Bottom of the lowest band, from local energies, in a rhombohedral lattice with space group R32

A particle in the infinite continuum has H = −∇² + V, where

V = −C₁ + 0.8 C₂
C₁ = cos(x + z) + cos(y − z) + cos(x − y − z)
C₂ = sin(2x − y) − sin(x − 2y) − sin(x + y)

The coordinates are the phases bᵢ·r of the conventional cell's reciprocal basis, so ∇² = ∂x² + ∂x∂y + ∂y² + 0.25∂z², with energies in units of ħ²b₁²/2m. Reciprocal vectors G = (h, j, l) have integer entries with j + l − h divisible by 3, and |G|² = h² + hj + j² + 0.25l². Bound the least energy E₀, which is measured from V's mean.

Bounds are rounded outwards (lower ones down, upper ones up). Percentages come from the printed numbers.

Term by term V ≥ −(1×3 + 0.8×3) = −5.4, and subdividing the cell proves V ≥ v = −3.01. To improve on E₀ ≥ −3.01, write H = (∇ + ∇S)†·(∇ + ∇S) + ε, with S real and periodic. Here ε = V + ∇²S − |∇S|² is the local energy of exp(−S). The first term is nonnegative and annihilates exp(−S), so min ε ≤ E₀ ≤ max ε (Barta).

Build S from C₁ and C₂. Each symmetrized wave C below has −∇²C = tC, so its coefficient in ∇Cᵢ·∇Cⱼ is that in CᵢCⱼ times (tᵢ + tⱼ − t)/2.

wave | t | size at most
C₁ | 1.25 | 3
C₂ | 3 | 3
C₃ = cos(x − 2z) + cos(y + 2z) + cos(x − y + 2z) | 2 | 3
C₄ = cos(2x − y) + cos(x − 2y) + cos(x + y) | 3 | 3
C₅ = cos(2x + 2z) + cos(2y − 2z) + cos(2x − 2y − 2z) | 5 | 3
C₆ = sin(3x − 2y − z) + sin(3x − y + z) − sin(2x − 3y − z) − sin(2x + y + z) − sin(x − 3y + z) − sin(x + 2y − z) | 7.25 | 6
C₇ = cos 3x + cos 3y + cos(3x − 3y) | 9 | 3
C₈ = cos(4x − 2y) + cos(2x − 4y) + cos(2x + 2y) | 12 | 3

C₁² = 3/2 + C₃ + C₄ + (1/2) C₅, so |∇C₁|² = 15/8 + (1/4) C₃ − (1/4) C₄ − (5/8) C₅
C₁C₂ = (1/2) C₆, so ∇C₁·∇C₂ = −(3/4) C₆
C₂² = 3/2 − C₄ + C₇ − (1/2) C₈, so |∇C₂|² = 9/2 − (3/2) C₄ − (3/2) C₇ + (3/2) C₈

For S = s₁C₁ + s₂C₂, ε has mean −1.875 s₁² − 4.5 s₂², and its terms include C₁ times −1 − 1.25 s₁ and C₂ times 0.8 − 3 s₂.

The coefficients −0.8 and 4/15 would make ∇²S cancel V. Tuned for a term-by-term estimate, S = −0.19 C₁ + 0.2 C₂ gives
ε = −0.2476875 − 0.7625 C₁ + 0.2 C₂ − 0.009025 C₃ + 0.069025 C₄ + 0.0225625 C₅ − 0.057 C₆ + 0.06 C₇ − 0.06 C₈.
The waves add up to at most 3.892 in size, so E₀ ≥ −4.14, which is no better than v.

Tuned for the true minimum, S = −0.43 C₁ + 0.15 C₂ gives
ε = −0.4479375 − 0.4625 C₁ + 0.35 C₂ − 0.046225 C₃ + 0.079975 C₄ + 0.1155625 C₅ − 0.09675 C₆ + 0.03375 C₇ − 0.03375 C₈.
At (0, π/2, 0), ε ≈ −1.40, and subdivision proves −1.48 ≤ ε ≤ 1.4 everywhere.

Since min ε is concave in S, it can be maximized numerically, and then proved by subdivision. The listed waves join S in order of their terms' sizes in the last ε above. The shortfall is measured from the upper end of −1.1123 ≤ E₀ ≤ −1.1122, which Ritz's method and a Schur complement give in 583 fully symmetric functions (the ground state is positive, so it has that symmetry).

waves in S | rounded coefficients of C₁, C₂ | E₀ ≥ | relative shortfall | time
C₁ and C₂ | −0.42, 0.15 | −1.48 | 33% | 0.1 s
+ C₅, C₆ | −0.55, 0.19 | −1.34 | 20% | 0.8 s
+ C₃, C₄, C₇, C₈ | −0.53, 0.19 | −1.24 | 11% | 0.5 s
+ 8 more from the previous row's ε | −0.53, 0.21 | −1.191 | 7.1% | 0.6 s
+ 16 more from the previous row's ε | −0.58, 0.21 | −1.151 | 3.5% | 0.9 s

Second-order perturbation theory gives −1²×(3/2)/1.25 − 0.8²×(3/2)/3 ≈ −1.520, which is provably too low, by about 37% of |E₀|.

Scale V by λ, and compare the first row's bound and relative shortfall with those of the Schur complement on the 6 functions of least t, which lowers λV among the rest to a floor proved afresh for each λ. Barta's bounds use the unrounded coefficients.

λ | E₀ at most | floor of λV | rounded coefficients in S | Barta | Schur
0.25 | −0.091996 | −0.751 | −0.17, 0.056 | −0.1789 (94%) | −0.092063 (0.073%)
1 | −1.1122 | −3.01 | −0.42, 0.15 | −1.48 (33%) | −1.156 (3.9%)
4 | −7.76 | −12.1 | −0.96, 0.33 | −8.45 (8.9%) | −10.82 (39%)
16 | −39.1 | −48.1 | −2.1, 0.72 | −40.3 (3.1%) | −55.1 (41%)

Barta's bound is the higher only at λ = 4 and 16.